An electron in a hard sphere with a trigonal field

In atomic units and without spin, H = ½p² + 30(x³ − 3xy²) in the continuum ball r < 1, with ψ = 0 at its wall. Enclose E, the lowest level with L_z ≡ 0 mod 3, even parity in y and even parity in z. Levels are counted within that sector.

Bounds are rounded outwards (lower ones and floors down, upper ones up). Gaps come from the printed numbers.

Split off U = 30(x³ − 3xy²), which is at least −30 in the ball. The rest separates, and local energies bound its first levels:
level | orbital (m) | at least | with U = −30
1 | 1s | 4.93 | −25.07
2 | 3d (0) | 16.60 | −13.40
3 | 2s | 19.73 | −10.27
4 | 4f (3) | 24.41 | −5.59
5 | 5g (0) | 33.47 | 3.47
6 | 4d (0) | 41.35 | 11.35
7 | 6h (3) | 43.76 | 13.76
8 | 3s | 44.41 | 14.41
9 | 5f (3) | 54.25 | 24.25

Try f = (1 − r)Y(0, 0), where Y(ℓ, m) are normalized spherical harmonics with Condon–Shortley signs, taken real and going as cos mφ.
  (x³ − 3xy²)Y(0, 0) = r³[−(2√70/35)Y(3, 3)], and ⟨r³⟩ = 5/28.
With ⟨½p²⟩ = 5, E ≤ 5, and the variance is 17.47. Temple's bound E ≥ ⟨H⟩ − variance/(ρ − ⟨H⟩) needs a floor ρ under level 2 but above ⟨H⟩, and −13.40 is too low.

To raise it, replace U by sU − 30(1 − s), so that every level rises with s. A floor ρ for one level then stays valid at larger s. There, each negative root of (H − ρ)v = μ(H − ρ)²v in a basis gives a floor ρ + 1/μ for one of the levels below (Lehmann). With 123 polynomials, and each s chosen beforehand from their Ritz values:
s | floor used | new floors, from level 1 | seconds, given the matrices
0.3 | 24.25 for level 9 | −16.12, −4.57, −1.54, 3.71, 12.33, 20.21, 22.89, 23.30 | 0.007
0.35 | 22.89 for level 7 | −14.64, −3.13, −0.12, 5.31, 13.78, 21.66 | 0.006
0.6 | 21.66 for level 6 | −7.29, 3.86, 6.93, 13.40, 20.92 | 0.006
0.8 | 20.92 for level 5 | −1.47, 9.21, 12.61, 19.93 | 0.006
1 | 19.93 for level 4 | 4.27, 14.40, 18.37 | 0.005
With ρ = 14.40 as the floor for level 2, the single function f gives E ≥ 5.000 − 17.47/9.4 ≥ 3.1. Two orthogonal functions, each normalized, do better:
function | row of H | row of H² | coefficient
(1 − r)Y(0, 0) | 5.00, −3.53 | 42.47, −121.38 | 10
r³(1 − r)Y(3, 3) | −3.53, 27.50 | −121.38, 1253.60 | 1
That mixture has ⟨H⟩ ≈ 456.9/101 ≈ 4.52, ⟨H²⟩ ≈ 3073/101 ≈ 30.43 and variance 10.0, so 3.5 ≤ E ≤ 4.6.

Lehmann's lower bound is Temple's for the best mixture. Here it and Ritz's upper bound use polynomials in r, x, y and z that vanish at the wall, and Δ ≈ 10.1 is the distance to level 2.
degree | functions | Lehmann from 14.40 | Ritz | gap/Δ | seconds, given the matrices
1 | 1 | 3.1 | 5.1 | 0.20 | 0.005
2 | 2 | 3.2 | 5.1 | 0.19 | 0.003
3 | 4 | 3.8 | 5.0 | 0.12 | 0.004
4 | 7 | 4.17 | 4.37 | 0.020 | 0.004
5 | 11 | 4.240 | 4.299 | 0.0058 | 0.004
7 | 23 | 4.2686 | 4.2751 | 6.4e-4 | 0.005
9 | 41 | 4.26995 | 4.27072 | 7.6e-5 | 0.006
11 | 67 | 4.270409 | 4.270462 | 5.2e-6 | 0.007
14 | 123 | 4.27045856 | 4.27045952 | 9.5e-8 | 0.01
The first floor, −13.40, is below E itself.

The best function has ⟨x³ − 3xy²⟩ ≈ −0.0507 (f has 0), and its largest weights are 0.9589 on Y(0, 0), 0.0369 on Y(3, 3), 0.0036 on Y(2, 0), 4.5e-4 on Y(6, 6) and 1.3e-4 on Y(4, 0) (uncertified).

Scaling the applied field:
factor | steps in s | level 2's floor before | after | lower | upper
0.1 | 1 | 13.60 | 16.44 | 4.9290 | 4.9291
0.3 | 2 | 7.60 | 16.43 | 4.8822 | 4.8823
0.7 | 4 | −4.40 | 15.56 | 4.6323 | 4.6324
1 | 5 | −13.40 | 14.40 | 4.2704 | 4.2705
1.3 | 6 | −22.40 | 12.99 | 3.6930 | 3.6931